Charge transfer with three strictly correlated electrons on 11 sites of a honeycomb lattice

A finite lattice model has three electrons, at most two per site. Along two unit vectors at 60°, the sites are A (4,0), B (5,0), C (3,1), D (5,1), E (3,2), F (4,2), G (1,3), H (2,3), J (0,4), K (2,4), L (3,4):

      A B
     C   D
      E F
   G H
  J   K L

The Coulomb pair energy 36/r is rounded to w = 36, 21, 18, 14, 12, 10, 10, 9, 8, 8 at squared distances r² = 1, 3, 4, 7, 9, 12, 13, 16, 19, 21. A pair on one site has w = 70. For 0 ≤ x ≤ 0.5 the mean occupations are ρ = A 0.3, B 0.05 + x, C 0.5 − x, D 0.2, E 0.25, F 0.2, G 0.4, H 0.3, J 0.55 − x, K 0.25, L x. A plan is a mixture of configurations (lists of occupied sites) with these means, and V(x) is the least mean repulsion of any plan.

The pair energies are
   A  B  C  D  E  F  G  H  J  K  L
A 70 36 36 21 21 18 12 14  9 10 10
B    70 21 36 18 21 10 12  8 10 10
C       70 18 36 21 18 21 12 14 12
D          70 21 36 10 14  8 12 14
E             70 36 21 36 14 21 18
F                70 14 21 10 18 21
G                   70 36 36 21 14
H                      70 21 36 21
J                         70 18 12
K                            70 36
L                               70

Lower bounds. For a potential u on the sites, let c be the least of repulsion minus summed u over the 275 configurations. Averaging over a plan gives V(x) ≥ c + Σ u_i ρ_i(x), a line of slope u_B + u_L − u_C − u_J. Each u below is optimal at the stated x, and a configuration that attains c is in brackets.
1. At x = 0, u = (4, 0, 14, 3, 22, 11, 13, 22, 4, 12, 3) has c = 44 − 30 = 14 (AEJ) and Σuρ = 33.5 − 15x, so V ≥ 47.5 − 15x.
2. At x = 0.5, u = (7, 5, 9, 9, 18, 13, 8, 17, 0, 10, 5) has c = 49 − 33 = 16 (ADH) and Σuρ = 26.55 + x, so V ≥ 42.55 + x.
3. Lines 1 and 2 cross at x ≈ 0.31, where u = (2, 0, 10, 2, 17, 10, 9, 18, 0, 9, 2) has c = 44 − 21 = 23 (AFG) and Σuρ = 23.5 − 8x, so V ≥ 46.5 − 8x.
4. Lines 1 and 3 cross at x ≈ 0.14, where u = (3, 0, 12, 2, 20, 11, 11, 21, 2, 11, 3) has c = 52 − 34 = 18 (AEK) and Σuρ = 29.05 − 11x, so V ≥ 47.05 − 11x.
5. Lines 2 and 3 cross at x ≈ 0.44, where u = (2, 0, 10, 3, 18, 11, 9, 18, 0, 9, 3) has c = 44 − 22 = 22 (AFG) and Σuρ = 24.15 − 7x, so V ≥ 46.15 − 7x.
6. Lines 1 and 4 cross at x ≈ 0.11, where u = (3, 0, 13, 2, 21, 11, 12, 22, 3, 12, 3) has c = 52 − 36 = 16 (AEK) and Σuρ = 31.3 − 13x, so V ≥ 47.3 − 13x.
7. Lines 3 and 4 cross at x ≈ 0.18, where u = (3, 0, 11, 3, 19, 11, 10, 19, 1, 10, 3) has c = 52 − 32 = 20 (AEK) and Σuρ = 26.7 − 9x, so V ≥ 46.7 − 9x.

Upper bounds. At both ends, and wherever the highest line changes, a plan attains it:
x = 0: 0.25 AHJ + 0.25 CGK + 0.2 CFJ + 0.15 DEG + 0.05 AEJ + 0.05 BEJ + 0.05 CDH costs 0.25·44 + 0.25·53 + 0.2·43 + 0.15·52 + 0.05·44 + 0.05·40 + 0.05·53 = 47.5.
Lines 1 and 6, x = 0.2/2 = 0.1: 0.2 CFJ + 0.15 BEG + 0.15 DHJ + 0.1 AEK + 0.1 AGK + 0.1 AHJ + 0.1 CGL + 0.05 CDH + 0.05 CGK costs 0.2·43 + 0.15·49 + 0.15·43 + 0.1·52 + 0.1·43 + 0.1·44 + 0.1·44 + 0.05·53 + 0.05·53 = 46.
Lines 6 and 4, x = 0.25/2 = 0.125: 0.2 CFJ + 0.175 AGK + 0.15 BEG + 0.15 DHJ + 0.075 AEK + 0.075 CGL + 0.05 AHJ + 0.05 CDH + 0.05 CHL + 0.025 BEJ costs 0.2·43 + 0.175·43 + 0.15·49 + 0.15·43 + 0.075·52 + 0.075·44 + 0.05·44 + 0.05·53 + 0.05·54 + 0.025·40 = 45.675.
Lines 4 and 7, x = 0.35/2 = 0.175: 0.2 CFJ + 0.175 AGK + 0.15 BEG + 0.15 DHJ + 0.1 AHL + 0.075 CGL + 0.05 BEK + 0.05 CDH + 0.025 AEK + 0.025 BEJ costs 0.2·43 + 0.175·43 + 0.15·49 + 0.15·43 + 0.1·45 + 0.075·44 + 0.05·49 + 0.05·53 + 0.025·52 + 0.025·40 = 45.125.
Lines 7 and 3, x = 0.2: 0.2 BEG + 0.2 CFJ + 0.15 AGK + 0.15 AHL + 0.15 DHJ + 0.05 BEK + 0.05 CDK + 0.05 CGL costs 0.2·49 + 0.2·43 + 0.15·43 + 0.15·45 + 0.15·43 + 0.05·49 + 0.05·44 + 0.05·44 = 44.9.
Lines 3 and 5, x = 0.35: 0.15 AFG + 0.15 AHL + 0.15 BEJ + 0.15 BHL + 0.15 DGK + 0.05 BEG + 0.05 BEK + 0.05 CDK + 0.05 CFJ + 0.05 CGL costs 0.15·44 + 0.15·45 + 0.15·40 + 0.15·43 + 0.15·43 + 0.05·49 + 0.05·49 + 0.05·44 + 0.05·43 + 0.05·44 = 43.7.
Lines 5 and 2, x = 3.6/8 = 0.45: 0.2 AFG + 0.2 BHL + 0.15 BEK + 0.15 BGL + 0.1 AHL + 0.1 DEJ + 0.05 CDK + 0.05 DGK costs 0.2·44 + 0.2·43 + 0.15·49 + 0.15·34 + 0.1·45 + 0.1·43 + 0.05·44 + 0.05·43 = 43.
x = 0.5: 0.2 BEK + 0.2 BHL + 0.15 AFG + 0.15 BGL + 0.1 DGL + 0.05 ADH + 0.05 AFK + 0.05 AHL + 0.05 DEJ costs 0.2·49 + 0.2·43 + 0.15·44 + 0.15·34 + 0.1·38 + 0.05·49 + 0.05·46 + 0.05·45 + 0.05·43 = 43.05.
Mixing neighbouring plans attains it in between, so V is exact throughout. Its greatest sag below its end-to-end chord is 0.82, and relative to that the largest gap was 142% with 2 lines, 15% with 3, 11% with 4, 3.0% with 5 and 2.0% with 6.

At a kink two potentials are optimal, so their difference stops a combination of counts n from fluctuating:
x | slope | in every optimal plan
0.1 | −15 → −13 | n(BFHKL) = 1
0.125 | −13 → −11 | n(ABDFL) = 1
0.175 | −11 → −9 | 2n(D) + n(ABFL) − n(H) = 1
0.2 | −9 → −8 | n(B) − n(E) = 0
0.35 | −8 → −7 | n(DEFL) = 1
0.45 | −7 → 1 | 7n(D) + 6n(AB) + 3n(FL) + 2n(K) + n(EJ) = 9, and also n(ABD) = 1
For any bias b between −7 and 1, V(x) − bx is least at x = 0.45.